Bounds on ground-state correlations in the attractive Hubbard model on the square lattice with diagonal bonds at n = 1/2

Spin-½ electrons move on an infinite two-dimensional lattice. The bond vectors, in the lattice basis, are of two types:
  α (sides): (1,0), (0,1), with t = 1
  β (diagonals): (1,1), (1,−1), with t = −0.5
Each site has eight bonds.

  H = −Σ_bonds t T_ij + Σ_sites U d_i,

with T_ij = Σ_σ (c†_iσ c_jσ + h.c.), n_i = n_i↑ + n_i↓ and d_i = n_i↑ n_i↓. Here U = −2. There are n = 1/2 electrons per site, and e is the ground-state energy per site. What can be proved about ⟨d(00)⟩ and ⟨S(00)·S(01)⟩, with S_i the spin at i, and about other local means, in any ground state averaged over the translations and point symmetries of H? Sites are named by position, so 10 is the site at (1,0).

Bounds and proved ranges are rounded outwards (lower ends down, upper ends up), and a tiny safety margin can shift even round values. Percentages and ratios come from the printed numbers.

Averaging also over spin rotations changes none of the means bounded here. The state's expectation values (moments) have the given density, and obey four more kinds of constraint. Minimizing and maximizing a mean over all symmetric moments that do so is a semidefinite program, whose dual certifies the range.

Positivity: ⟨O†O⟩ ≥ 0 for every O on one bond, and for all linear combinations of the following. Operators are taken from windows: those of radius 0 to 3, counted in bonds, around the sites 00 01 10 hold 3, 15, 35 and 63 sites. The largest supplies c_i; b_i. That of radius 0 supplies S_i; {n_i, n_i²}; c_i c_i; c†_i c_j; c_i c_j; ñ_i c_j; S_i c_j; c†_i c_j c_j; S_i S_j; S_i b_j. Here a pair i, j is a bond; ñ_i = n_i − 1; b_iσ = (2n_i,−σ − 1)c_iσ. Adjoints and all spin components are included. Positivity is also imposed for all O on the sites 00 01 10 11. These involve 817 moments and give e ≥ −1.2438.

Energy: a ground state lies below every trial state. Uncorrelated sites, filled at random so as to minimize just the on-site terms, have energy −0.5. A BCS state (on-site pair amplitudes up to 0.28) gives e ≤ −1.1747. Separate strips holding 3/4 of the bonds, in matrix-product states of bond dimension 50, give e ≤ −1.1025. So the moments' energy is held below −1.1747.

Stationarity: ⟨[H, O]⟩ = 0 for every number-conserving O. A search among O of low degree gave nine independent equations with no new moments, raising the bound to −1.2436. Examples follow. We write P_ij = c†_i↑ c†_i↓ c_j↓ c_j↑ + h.c., X_ij = Σ_σ (c†_iσ c_jσ + h.c.) n_i,−σ, Y_ij = Σ_σ (c†_iσ c_jσ + h.c.)(n_i,−σ − n_j,−σ)², S_ij = ½ c†_i σ c_j + h.c. (σ being the Pauli matrices) and R_kij = c†_k↑ c†_k↓ (c_i↓ c_j↑ + c_j↓ c_i↑) + h.c.
O = Σ_σ n_i,−σ c†_iσ c_jσ − h.c., with i = 20, j = 10, gives after merging equivalent terms
  4⟨d(10)⟩ − ⟨n(10) n(11)⟩ + 4⟨S(10)·S(11)⟩ + 2⟨P(10,11)⟩ − ⟨X(10,11)⟩ − ⟨Y(10,11)⟩ + 2⟨X(10,21)⟩ + ⟨X(00,20)⟩ − ⟨X(01,20)⟩ − ⟨n(10) T(11,20)⟩ + 0.5⟨n(11) T(10,20)⟩ + 4⟨S(10)·S(11,20)⟩ − 2⟨S(11)·S(10,20)⟩ + 2⟨R(10,11,20)⟩ − ⟨R(11,10,20)⟩ − 0.5⟨n(20) T(10,30)⟩ + 2⟨S(20)·S(10,30)⟩ + ⟨R(20,10,30)⟩ + 0.5⟨n(20) T(10,31)⟩ − 2⟨S(20)·S(10,31)⟩ − ⟨R(20,10,31)⟩ = 0.
Without stationarity, the moments found at the lowest and highest ⟨d(00)⟩ make it −0.23 and 0.48.
O = Σ_σ n_i,−σ c†_iσ c_jσ − h.c., with i = 22, j = 11, gives after merging equivalent terms
  −2⟨d(11)⟩ + 2⟨X(11,12)⟩ + 0.5⟨n(11) n(22)⟩ − 2⟨S(11)·S(22)⟩ − ⟨P(11,22)⟩ − ⟨Y(11,22)⟩ − ⟨X(11,13)⟩ + 2⟨X(01,22)⟩ − 0.5⟨X(00,22)⟩ − ⟨n(11) T(12,22)⟩ + 4⟨S(11)·S(12,22)⟩ + 2⟨R(11,12,22)⟩ + 0.5⟨n(22) T(11,13)⟩ − 2⟨S(22)·S(11,13)⟩ − ⟨R(22,11,13)⟩ − ⟨n(22) T(11,23)⟩ + 4⟨S(22)·S(11,23)⟩ + 2⟨R(22,11,23)⟩ + 0.25⟨n(22) T(11,33)⟩ − ⟨S(22)·S(11,33)⟩ − 0.5⟨R(22,11,33)⟩ = 0.
Without stationarity, the moments found at the lowest and highest ⟨d(00)⟩ make it −0.01 and −0.11.

Stability: the state is a ground state of H − μN for some chemical potential μ, so ⟨O†[H − μN, O]⟩ ≥ 0. This is imposed for linear combinations of one-site operators from the window of radius 0. Since μ is unknown, they have to conserve N. For Hermitian O it is the sum rule ⟨[O, [H, O]]⟩ ≥ 0:
  O = d(00) gives 4⟨X(00,01)⟩ − 2⟨X(00,11)⟩ ≥ 0;
  O = n(00) gives 4⟨T(00,01)⟩ − 2⟨T(00,11)⟩ ≥ 0.

The table has the proved ranges as constraints are added, and then as some are weakened again.
constraints | ⟨d(00)⟩ | ⟨S(00)·S(01)⟩ | seconds
single bonds and energy | 0.000 to 0.247 | −0.375 to 0.115 | 0.1
positivity and energy | 0.089 to 0.206 | −0.090 to 0.012 | 16
+ stationarity | 0.092 to 0.199 | −0.083 to 0.012 | 15
+ stability | 0.092 to 0.199 | −0.083 to 0.012 | 16
no energy ceiling | 0.000 to 0.251 | −0.219 to 0.126 | 12
no energy ceiling and no stability | 0.000 to 0.251 | −0.221 to 0.126 | 11
For ⟨d(00)⟩, stationarity narrows the range by 8.5%. With no ceiling it is 2.3 times as wide. For ⟨S(00)·S(01)⟩, stationarity narrows the range by 6.9%. With no ceiling it is 3.6 times as wide.

With all constraints, the proved ranges are these, beside uncertified values.
mean | bonds apart | proved range | best trial state
⟨d(00)⟩ | 0 | 0.092 to 0.199 | 0.143
⟨T(01,10)⟩ | 1 | −0.407 to 0.322 | −0.016
⟨T(00,01)⟩ | 1 | 0.228 to 0.625 | 0.437
⟨S(00)·S(01)⟩ | 1 | −0.083 to 0.012 | −0.027
⟨S(01)·S(10)⟩ | 1 | −0.095 to 0.041 | −0.001
⟨n(01) n(10)⟩ | 1 | 0.000 to 0.743 | 0.251
⟨n(00) n(01)⟩ | 1 | 0.026 to 0.639 | 0.239
⟨P(01,10)⟩ | 1 | −0.333 to 0.371 | 0.160
⟨P(00,01)⟩ | 1 | −0.146 to 0.359 | 0.184

The sign of the spin correlation is left open for ⟨S(00)·S(01)⟩ and ⟨S(01)·S(10)⟩. The energy itself is known to 10% of the 0.6747 gained over the uncorrelated sites: −1.2436 ≤ e ≤ −1.1747.